Periodic minorants for the fluxonium potential 2φ² − 10 cos φ + 5 cos 2φ

A Josephson junction shunted by an inductor, at zero flux, has H = 4n² + V in units of its charging energy, with V = 2φ² − 10 cos φ + 5 cos 2φ. Here n = −i d/dφ, and φ runs over the whole line. Bound the two lowest levels, E₀ and E₁.

Bounds, including those on π² and E₁ − E₀, are rounded outwards (lower ones down, upper ones up). Gaps come from the printed numbers.

Replacing the cosines by −15 leaves an oscillator of frequency √32, so E₀ ≥ −12.18 and E₁ ≥ −6.52. To do better, take a whole number M, put z = cos(φ/M), and keep the first J of the positive terms in φ² = M²[2(1 − z) + (1/3)(1 − z)² + (4/45)(1 − z)³ + …], for |φ| ≤ πM. Neumann cuts at ±πM only lower the levels, so in each parity the lesser of the inner level and the least V outside is a lower bound. With M = 2, V > 63.4 outside, as π² > 9.8, and J = 1 gives V ≥ 40z⁴ − 60z² − 16z + 31 inside. The inner problem's lowest even and odd states ψ have the sign of a factor G, so μₜ = ∫zᵗGψ dφ are moments of a positive measure (Handy and Bessis). Write (H − E)Gh(z) = GR, with primes for d/dz. Then ∫GRψ dφ = 0 is their recursion.
For E₀, with G = 1 and μ₀ = 1:
  R = (z² − 1)h″ + zh′ + (40z⁴ − 60z² − 16z + 31 − E)h
  40μₜ₊₄ − 60μₜ₊₂ − 16μₜ₊₁ + [(t² + 31) − E]μₜ − t(t − 1)μₜ₋₂ = 0
  μ₄ = −0.775 + 0.025E + 0.4μ₁ + 1.5μ₂
  μ₅ = −0.8μ₁ + 0.025Eμ₁ + 0.4μ₂ + 1.5μ₃
  μ₆ = (−89 + 3E + 48μ₁ + 110μ₂ + 2Eμ₂ + 32μ₃)/80
At E = −3.2,
  h = −z⁶ + 1.2z⁵ + 0.7z⁴ − 1.24z³ + 0.96z² − 0.282z + 0.0606
  h′ = −6z⁵ + 6z⁴ + 2.8z³ − 3.72z² + 1.92z − 0.282
  h″ = −30z⁴ + 24z³ + 8.4z² − 7.44z + 1.92
  R = −40z¹⁰ + 48z⁹ + 88z⁸ − 105.6z⁷ − 93z⁶ + 122.96z⁵ + 29.804z⁴ − 76.008z³ + 29.148z² − 3.456z + 0.15252
R is positive for −1 < z < 1. As h > 0 too, the local energy E + R/h exceeds E, and E₀ > −3.2 (Barta).
For E₁, with G = sin(φ/4) and μ₀ = 1:
  R = (z² − 1)h″ + (2z + 1)h′ + (40z⁴ − 60z² − 16z + 31.25 − E)h
  40μₜ₊₄ − 60μₜ₊₂ − 16μₜ₊₁ + [0.25(4t² + 4t + 125) − E]μₜ + tμₜ₋₁ − t(t − 1)μₜ₋₂ = 0
  μ₄ = (−125 + 4E + 64μ₁ + 240μ₂)/160
  μ₅ = (−4 − 133μ₁ + 4Eμ₁ + 64μ₂ + 240μ₃)/160
  μ₆ = (−359 + 12E + 176μ₁ + 422μ₂ + 8Eμ₂ + 128μ₃)/320
At E = 2.6,
  h = −z⁶ + z⁵ + 1.4z⁴ − z³ + 0.7z² − 0.15z + 0.07
  h′ = −6z⁵ + 5z⁴ + 5.6z³ − 3z² + 1.4z − 0.15
  h″ = −30z⁴ + 20z³ + 16.8z² − 6z + 1.4
  R = −40z¹⁰ + 40z⁹ + 116z⁸ − 84z⁷ − 142.65z⁶ + 84.25z⁵ + 79.91z⁴ − 57.25z³ + 2.655z² + 1.6825z + 0.4555
R is positive for −1 < z < 1, with minimum 0.0095 at z ≈ 0.858. Also h > 0, so E₁ > 2.6.

The table has the best bounds found for other M and J too, each with an exactly checked h. Diagonalization guides the choice of M, E and the highest moment, and the times leave out the lower orders run first. The gap is from E₀'s lower bound to its best upper bound, which is given below, relative to E₁ − E₀ ≈ 6.30.

M | J | highest moment in either parity | E₀ ≥ | E₁ ≥ | gap | seconds
2 | 1 | 16 | −3.145 | 3.05 | 0.0069 | 0.3
2 | 2 | 20 | −3.1048 | 3.188 | 5.5×10⁻⁴ | 0.4
3 | 1 | 24 | −3.121 | 3.137 | 0.0031 | 0.6
3 | 3 | 32 | −3.101374 | 3.20330 | 6.8×10⁻⁶ | 1
4 | 4 | 40 | −3.10133163 | 3.2035148 | 6.5×10⁻⁸ | 3
5 | 8 | 48 | −3.10133206 | 3.20351728 | 1.3×10⁻⁷ | 5

For M = 3 and J = 3 the potential is 160z⁶ − 240z⁴ − 41.6z³ + 100.8z² − 22.8z + 38.6. Moments up to z⁸, z¹², z¹⁶, z²⁰, z²⁴ and z³² give E₀ ≥ −4.10, −3.34, −3.118, −3.10173, −3.10145 and −3.101374.

From above, a Gaussian of variance v, and φ times it, have the energies
  1/v + 2v − 10 exp(−0.5v) + 5 exp(−2v)
  3/v + 6v − 10(1 − v) exp(−0.5v) + 5(1 − 4v) exp(−2v)

oscillator states of each parity | v | E₀ ≤ | E₁ ≤
1 | 0.7 | −2.98 | 4.16
4 | 0.5 | −3.10120 | 3.2056
12 | 0.4 | −3.10133122 | 3.20351742
45 | 0.3 | −3.10133122 | 3.20351742

So the best bounds put the transition energy E₁ − E₀ in [6.30484850, 6.30484905].